The lowest energy per electron in the attractive Hubbard model on a chain with triangles, 8-rings and five sites per cell

Spin-½ electrons move on an infinite one-dimensional lattice with sites A, B, C, D and E in each cell. Each cell's bonds, with the far end's cell offset in brackets, are of four types:
  α: A–E, E–A(1)
  β: B–D
  γ: B–E, D–E
  δ: C–B(1), D–C(1)
Coordination numbers are 2 for A and C, 3 for B and D, and 4 for E.

  H = −Σ_bonds t T_ij + Σ_sites U d_i,

with T_ij = Σ_σ (c†_iσ c_jσ + h.c.), n_i = n_i↑ + n_i↓ and d_i = n_i↑ n_i↓. Here t = 1 and U = −8. What is the least x = x_c for which H + xN ≥ 0 at every electron number N? Then −x_c is the infimum of the energy per electron.

Bounds are rounded outwards (lower ones down, upper ones up), and Lanczos's values of Δ up; a tiny safety margin can shift even round values. Percentages come from the printed bounds.

A lower bound on x_c. A pair of energy Δ shows that x_c ≥ −Δ/2. At wave number k the one-electron levels solve ε⁵ − (7 + 2 cos k)ε³ + (2 + 2 cos 2k)ε² + (8 + 6 cos k − 2 cos 2k)ε − 2 cos k − 4 cos 2k − 2 cos 3k = 0. Apply c†_A↑ c†_A↓ + 2 c†_B↑ c†_B↓ + c†_C↑ c†_C↓ + 2 c†_D↑ c†_D↓ + 3 c†_E↑ c†_E↓, summed over the cells R with phase exp(ikR) at k = 0, to the empty lattice. Lanczos's recursion from this state has the diagonal elements −8, −65/58, ≈−0.29908, ≈−0.51812, ≈−1.9862 and squared couplings 232/19, ≈7.2232, ≈5.9221, ≈11.545. Numbers marked ≈ are rounded from exact fractions, which the later steps use. Two vectors give Δ = −529/116 − √(159201/13456 + 232/19) ≤ −9.4635, and further ones −9.5879, −9.5978 and −9.6000.
A larger basis has every configuration, up to translation, that H reaches in a few steps from a pair within one site. With 149 of them, the lowest Δ is about −9.602 at k = 0, −9.588 at π/6, −9.553 at π/3, −9.518 at π/2, −9.508 at 2π/3, −9.517 at 5π/6 and −9.524 at π. At k = 0 the proved bounds are:
steps | configurations | x_c is at least
1 | 19 | 4.7426
2 | 41 | 4.7964
3 | 71 | 4.8002
4 | 111 | 4.8007
6 | 185 | 4.8008
Going on to 385 configurations adds nothing at this precision.
One electron at k = 0 has energy at most −2.9427, so x_c ≥ 2.9427, which is no better.

An upper bound. Spread the terms of one cell of H + xN over equivalent places in a cluster operator h, or in several (I, II, …). The whole is then a positive sum of symmetric copies of these, so if the empty state is lowest in each, it is an exact ground state. The table has the least x for which this was proved, with each type of term's total shared equally and with the shares optimized. In equal sharing, each of several clusters counts once for every symmetric copy that it has per cell. The equivalent sites are B ~ D. Sites are named by position, so B1 is site B of cell 1.
row | sites | bonds | equal weights | optimized | excess over 4.8008 | seconds
(a) | B0 E0; B0 D0; A0 E0; C0 B1 | 1γ; 1β; 1α; 1δ | 6.001 | 5.522 | 15% | 0.1
(b) | B0 D0 E0; A0 B0 E0; C0 B1 E1 | 1β 2γ; 1α 1γ; 1γ 1δ | 5.982 | 5.198 | 8.3% | 0.2
(c) | B0 D0 E0; D0 C1 B2; E0 A1 E1 | 1β 2γ; 2δ; 2α | 6.536 | 5.143 | 7.1% | 0.2
(d) | A0 B0 D0 E0; B0 D0 E0 C1 | 1α 1β 2γ; 1β 2γ 1δ | 5.636 | 5.074 | 5.7% | 0.2
(e) | B0 D0 E0 C1; A0 E0 A1 E1 | 1β 2γ 1δ; 3α | 5.463 | 5.036 | 4.9% | 0.2
(f) | B0 D0 E0 A1 C1 | 1α 1β 2γ 1δ | 5.119 | 5.061 | 5.4% | 0.1
(g) | B0 D0 E0 A1 C1 E1 | 2α 1β 2γ 1δ | 5.305 | 4.920 | 2.5% | 0.4
(h) | A0 B0 D0 E0 A1 C1 | 2α 1β 2γ 1δ | 5.066 | 4.939 | 2.9% | 0.3
(i) | B0 C0 D0 E0 A1 B1 E1 | 2α 1β 3γ 1δ | 5.261 | 5.052 | 5.2% | 0.9
(j) | C0 A1 B1 D1 E1 A2 C2 | 2α 1β 2γ 2δ | 4.922 | 4.922 | 2.5% | 0.5

Row (a), with sites numbered from 1 as listed, has bonds γ 12 in I, β 12 in II, α 12 in III and δ 12 in IV. At x = 5.53, take
  h on I = −2 T_12 − 10.066 d_1 − 4.789 d_2 + 6.053 n_1 + 3.159 n_2.
  h on II = −T_12 − 5.859(d_1 + d_2)/2 + 3.949(n_1 + n_2)/2.
  h on III = −2 T_12 − 8 d_1 − 3.211 d_2 + 5.53 n_1 + 2.371 n_2.
  h on IV = −2 T_12 − 0.075 d_2 − 8 d_1 + 1.058 n_2 + 5.53 n_1.
With 1, 2, … electrons the lowest levels are all positive: about 2.14, 0.009, 4.06, 3.57 on I; 0.97, 0.005, 1.99, 2.04 on II; 1.40, 0.01, 4.09, 4.59 on III; 0.29, 0.01, 3.20, 5.10 on IV. So x_c ≤ 5.53. The table's 5.522 has a separate certificate, not shown, with less rounded coefficients.

Row (b) has bonds β 12, γ 13 23 in I, α 13, γ 23 in II and γ 23, δ 12 in III. At x = 5.2, take
  h on I = −T_12 − 0.615(T_13 + T_23)/2 − 9.69(d_1 + d_2)/2 + 0.15 d_3 + 5.896(n_1 + n_2)/2 + 0.098 n_3.
  h on II = −2 T_13 − 0.732 T_23 − 8 d_1 + 0.433 d_2 − 8.302 d_3 + 5.2 n_1 + 0.129 n_2 + 4.983 n_3.
  h on III = −0.653 T_23 − 2 T_12 − 6.743 d_2 − 8 d_1 + 0.152 d_3 + 4.375 n_2 + 5.2 n_1 + 0.119 n_3.
The levels are all positive: about 0.0009, 0.001, 0.34, 0.66, 2.14, 2.45 on I; 0.002, 0.003, 0.33, 0.94, 4.01, 4.76 on II; 0.0007, 0.003, 0.42, 0.74, 4.27, 4.80 on III. So x_c ≤ 5.2. The table's 5.198 has a separate certificate.

Row (e) has bonds β 12, γ 13 23, δ 24 in I and α 12 23 34 in II. At x = 5.04, take
  h on I = −T_12 − 0.108 T_13 − 1.892 T_23 − 2 T_24 + 0.459 d_1 − 16.459 d_2 − 8 d_4 − 4.395 d_3 + 0.157 n_1 + 9.923 n_2 + 5.04 n_4 + 2.749 n_3.
  h on II = −0.373 T_12 − T_23 − 0.627 T_34 − 0.555 d_1 − 7.445 d_3 − 3.7 d_2 + 0.095 d_4 + 0.473 n_1 + 4.567 n_3 + 2.185 n_2 + 0.106 n_4.
The levels are all positive: about 0.005, 0.006, 0.25, 0.80, 1.74, 2.30, 6.55, 7.34 on I; 0.008, 0.003, 0.08, 0.18, 0.64, 0.78, 2.70, 3.06 on II. So x_c ≤ 5.04. The table's 5.036 has a separate certificate.

Row (g) has bonds α 34 46, β 12, γ 13 23, δ 25. At x = 4.92, take
  h = −1.327 T_34 − 0.673 T_46 − T_12 − 0.399 T_13 − 1.601 T_23 − 2 T_25 − 8 d_4 − 1.217 d_1 − 14.783 d_2 − 8 d_5 − 8.111 d_3 + 0.111 d_6 + 4.92 n_4 + 1.055 n_1 + 8.785 n_2 + 4.92 n_5 + 4.819 n_3 + 0.101 n_6.
The levels are all positive: about 0.0002, 0.0003, 0.04, 0.14, 0.98, 1.12, 2.10, 2.27, 4.50, 4.87, 8.83, 9.20. So x_c ≤ 4.92.

Result: 4.8008 ≤ x_c ≤ 4.92. So no larger complex can lie more than 0.1192 per electron below the best of the trial states. The upper bound comes from row (g), as worked above.